Quantum Max Cut on a graph with 6 vertices and 8 edges, with weights

On 6 qubits, hᵢⱼ = (1 − SWAPᵢⱼ)/2 projects on a singlet. Bound the top eigenvalue λ of Σ w hᵢⱼ over the 8 edges:
w = 3 on 4–5, 4–6, 5–6
w = 1 on 1–2, 2–3, 3–4, 3–5, 3–6

Bounds are rounded outwards (lower ones down, upper ones up). Percentages come from the printed bounds, and the share of λ that the matching achieves is rounded down.

Any state's score bounds λ from below. A maximum cut, {1,3,6} | {2,4,5}, misses 3–6, 4–5, and scores 10/2 as a product state. Singlets on the matching 1–2, 3–5, 4–6 leave 1/4 on the other edges, and score 5 + 9/4 = 7.25.

From above, a star of d edges has Σh ≤ (d+1)/2, so the positive parts of 2⟨h⟩ − 1 form a fractional matching. Its dual, yᵢ + yⱼ ≥ w with y = 3/2 on {4,5,6} and 1 on {2} (0 elsewhere), gives λ ≤ (14 + 5.5)/2 = 9.75.

Squares of Hermitian operators are nonnegative, and expand by h² = h and {hᵢⱼ, hᵢₖ} = (hᵢⱼ + hᵢₖ − hⱼₖ)/2.
  (10 − 8h₁₂ − 5h₂₃)² = 100 − 76h₁₂ − 55h₂₃ − 20h₁₃, weight 12
  (8 − h₂₃ − 5(h₃₄ + h₃₅ + h₃₆))² = 64 − 7.5h₂₃ − 27.5(h₃₄ + h₃₅ + h₃₆) − 2.5(h₂₄ + h₂₅ + h₂₆) − 12.5(h₄₅ + h₄₆ + h₅₆), weight 33
  (3 − 2(h₄₅ + h₄₆ + h₅₆))² = 9 − 6(h₄₅ + h₄₆ + h₅₆), weight 385
The weighted sum is ≥ 0, with constant 12×100 + 33×64 + 385×9 = 6777. Dropping non-edges, each coefficient of −h should reach 908w:
  1–2: 12×76 = 912
  2–3: 12×55 + 33×7.5 = 907.5, short by 0.5
  3–4, 3–5, 3–6: 33×27.5 = 907.5, short by 0.5 each
  4–5, 4–6, 5–6: 33×12.5 + 385×6 = 2722.5, short by 1.5 each
Since h ≤ 1, λ ≤ (6777 + 6.5)/908 < 7.4709.

Diagonalization certifies 7.36602 ≤ λ ≤ 7.36603. Measured from the lower end, the stars are 32% off and these squares 1.4%. At level k of a hierarchy, a semidefinite program finds the best sum of squares of degree-k polynomials in Paulis or swaps:
  Pauli level 1 (7 moments): λ ≤ 8.5001, 15% off
  swap level 1 (19 moments): λ ≤ 7.36603, <0.001% off
  Pauli level 2 (19 moments): λ ≤ 7.36603, <0.001% off
  swap level 2 (23 moments, 0.2 s): λ ≤ 7.36603, <0.001% off

Total spin 3 scores 0. For each lower total spin S, the top eigenvalue, and its bound from swap level 1 with ⟨hS²⟩ = S(S+1)⟨h⟩ imposed:
  S = 2, irrep [5,1], dimension 6 − 1 = 5: 5; bound 5.001
  S = 1, irrep [4,2], dimension 15 − 6 = 9: x/2 ≈ 6.707, where x² − 24x + 142 = 0; bound 6.724
  S = 0, irrep [3,3], dimension 20 − 15 = 5: x/2 ≈ 7.366, where x² − 26x + 166 = 0; bound 7.367
Only S = 0 has a bound reaching λ.

By the printed squares alone, the matching achieves 7.25/7.4709 ≥ 97.0% of λ.